Is there a gap in a qubit chain with the move 0111 ↔ 1011?

Each site of an infinite chain has the states |0⟩, |1⟩, and H = Σhᵢ, where hᵢ acts on 4 consecutive sites as P₁ + P₂, with orthogonal projectors on
P₁: 3|0111⟩ − 2|1011⟩
P₂: the span of |1000⟩, |1100⟩
Bound Δ, the infimum of the positive spectrum over all finite defects and domain walls between zero-energy states.

All bounds are rounded outwards (lower ones down, upper ones up). The percentage width comes from the printed bounds.

The moves conserve the count N(1). Up to period 3, the repeating patterns on which no term acts are 0, 1, 01 and 001.

Upper bounds. H maps a finite defect in such patterns only to other shapes and positions of it, and any positive level among these is at least Δ (z is the Bloch phase per step, tried at ±1). A search of hundreds of defects for low levels gave these examples:
- …111 0 111… only hops, in steps of 1. On it 13H = 13 − 6z − 6z⁻¹. At z = 1 this is 1/13.
- …010010 11 1010…, …001001 101 1010… and …100100 0111 1010… form a closed class, which stays in place. On it 13H = [[13,−6,−6], [−6,4,0], [−6,0,22]]. Here the lowest level is (13 − 3√17)/13 ≤ 0.04852.
- …0101 1 1010… belongs to a closed class of 7 shapes, which stays in place. Here the lowest level is at most 0.00491102.

On 5 sites, h₁+h₂ splits the strings on which it acts into connected classes:
00111 01011 (and 1 more with this spectrum): [[9,−6], [−6,4]]/13, eigenvalues 0, 1
01000 (and 5 more with this spectrum): 1
01111 10111 11011: [[9,−6,0], [−6,13,−6], [0,−6,4]]/13, eigenvalues 0, 7/13, 19/13
11000: 2

On 7 sites, h₁+h₂+h₃+h₄ has these lowest classes:
0000111 0001011 (and 5 more with this spectrum): [[9,−6], [−6,4]]/13, eigenvalues 0, 1
0001000 (and 30 more with this spectrum): 1
0001111 0010111 0011011 (and 2 more with this spectrum): [[9,−6,0], [−6,13,−6], [0,−6,4]]/13, eigenvalues 0, 7/13, 19/13
0011111 0101111 0110111 0111011 1001111 1010111 1011011: [[9,−6,0,0,0,0,0], [−6,13,−6,0,0,0,0], [0,−6,13,−6,0,0,0], [0,0,−6,13,0,0,−6], [0,0,0,0,9,−6,0], [0,0,0,0,−6,13,−6], [0,0,0,−6,0,−6,8]]/13, eigenvalues 0, 0.220, 0.469, 0.763, 1.24, …
0111110 1011110 1101110 1110110: [[9,−6,0,0], [−6,13,−6,0], [0,−6,13,−6], [0,0,−6,4]]/13, characteristic polynomial x(x − 1)(169x² − 338x + 97), eigenvalues 0, (13 − 6√2)/13, 1, (13 + 6√2)/13
0111111 1011111 1101111 1110111 1111011: [[9,−6,0,0,0], [−6,13,−6,0,0], [0,−6,13,−6,0], [0,0,−6,13,−6], [0,0,0,−6,4]]/13, characteristic polynomial x(169x² − 260x + 55)(169x² − 416x + 211), eigenvalues 0, (10 − 3√5)/13, (16 − 3√5)/13, (10 + 3√5)/13, (16 + 3√5)/13
1000111 1001011 (and 1 more with this spectrum): [[22,−6], [−6,4]]/13, characteristic polynomial 13x² − 26x + 4, eigenvalues (13 − 3√13)/13, (13 + 3√13)/13

Lower bounds. Let εₘ be the least nonzero level of m consecutive terms with open ends. Terms more than 3 apart commute, so their products are ≥ 0, and ‖h‖ ≤ 1. Squaring the block and adding its translates, as Knabe did, then gives Δ ≥ (mεₘ − 3²)/(m − 3), which no length below makes positive. More flexibly, a semidefinite program makes Σᵢⱼhᵢhⱼ/(m − |i − j|) − γΣhᵢ/m + Y⊗1 − 1⊗Y ≥ 0 on the block, where Y acts on the excited states of m − 1 terms, within each class of strings that they connect. Over all translates Y cancels and only distant products are missing, so H² ≥ γH and Δ ≥ γ.
m | largest matrix | εₘ ≥ | in the class of | unknowns in Y | γ | seconds
4 | 7 | 0.1679 | 1000111 | 37 | fails (≈ −0.42) | 0.06
5 | 12 | 0.0244 | 00111111 | 114 | fails (≈ −0.24) | 0.1
6 | 18 | 0.00491 | 100011111 | 336 | fails (≈ −0.18) | 0.3
7 | 30 | 0.00491 | 0100011111 | 916 | fails (≈ −0.027) | 0.7
8 | 55 | 0.00491 | 00100011111 | 2550 | 0.00491100 | 12
9 | 88 | 0.00491 | 000100011111 | – | not run | 0.6

What mattered at m = 8. Each version of that inequality is limited by a worst block state (uncertified), whose products at distance 0, 1, … add up to about the best γ, in units of its energy. With Y = 0 it has 10, 10, 20, 12, 15, 27, 5, 1% of its energy on successive terms (averaged over degenerate states), whereas Y forces equal shares.
version | % of its energy in the leading parts of h | products by distance | γ
Y = 0 | P₁: 60, P₂: 40 | 1.000, −0.275, ≈0, −1.179, ≈0, ≈0, ≈0, ≈0 | none
no products beyond distance 3 | P₁: 80, P₂: 20 | 1.000, −0.185, 0.001, −0.916 | none
full | P₁: 70, P₂: 30 | 1.0000, −0.3604, ≈0, −0.6347, ≈0, ≈0, ≈0, ≈0 | 0.00491100

So 0.00491100 ≤ Δ ≤ 0.00491102, a width of under 0.001% of the upper bound.